Quantum Max Cut on a 4-regular graph with 10 vertices and 20 edges, with weights

On 10 qubits, hᵢⱼ = (1 − SWAPᵢⱼ)/2 projects on a singlet. Bound the top eigenvalue λ of Σ w hᵢⱼ over the 20 edges:
w = 2 on 1–2, 1–10, 2–3, 3–4, 4–5, 5–6, 6–7, 7–9, 8–9, 8–10
w = 1 on 1–3, 1–8, 2–4, 2–10, 3–5, 4–6, 5–7, 6–9, 7–8, 9–10

Bounds are rounded outwards (lower ones down, upper ones up). Percentages come from the printed bounds.

Any state's score bounds λ from below. A maximum cut, {1,4,5,7,9,10} | {2,3,6,8}, misses 1–10, 2–3, 4–5, 5–7, 7–9, 9–10, and scores 20/2 as a product state. Singlets on the matching 1–2, 3–4, 5–6, 7–9, 8–10 leave 1/4 on the other edges, and score 10 + 20/4 = 15.

From above, a star of d edges has Σh ≤ (d+1)/2, so the positive parts of 2⟨h⟩ − 1 form a fractional matching. Its dual, yᵢ + yⱼ ≥ w with y = 3/2 on {2,4,6,9,10} and 1/2 on {1,3,5,7,8}, gives λ ≤ (30 + 10)/2 = 20.

Squares of Hermitian operators are nonnegative, and expand by h² = h and {hᵢⱼ, hᵢₖ} = (hᵢⱼ + hᵢₖ − hⱼₖ)/2. Images are under the 20 symmetries generated by (2 10)(3 8)(4 9)(5 7) and (1 2 3 4 5 6 7 9 8 10).
  (3 − 2(h₁,₂ + h₁,₃ + h₂,₃))² = 9 − 6(h₁,₂ + h₁,₃ + h₂,₃), weight 1, 10 images
The weighted sum is ≥ 0, with constant 10×9 = 90. Each coefficient of −h should reach 6w:
  10 edges like 1–2: 2×6 = 12
  10 edges like 1–3: 6
So λ ≤ 90/6 = 15.

The matching state attains this, so λ = 15 exactly, and the stars are 33% off. At level k of a hierarchy, a semidefinite program finds the best sum of squares of degree-k polynomials in Paulis or swaps:
  Pauli level 1 (5 moments): λ ≤ 18.2029, 21% off
  swap level 1 (51 moments): λ ≤ 15.00001, <0.001% off

Total spin 5 scores 0. For each lower total spin S, the top eigenvalue, and its bound from swap level 1 with ⟨hS²⟩ = S(S+1)⟨h⟩ imposed:
  S = 4, irrep [9,1], dimension 10 − 1 = 9: x/2 ≈ 4.427, where x² − 11x + 19 = 0; bound 5.010
  S = 3, irrep [8,2], dimension 45 − 10 = 35: x/2 ≈ 8.541, where x² − 22x + 84 = 0; bound 9.486
  S = 2, irrep [7,3], dimension 120 − 45 = 75: 12.259; bound 12.788
  S = 1, irrep [6,4], dimension 210 − 120 = 90: 14.300; bound 14.908
  S = 0, irrep [5,5], dimension 252 − 210 = 42: 15; bound 15.001
Only S = 0 has a bound reaching λ.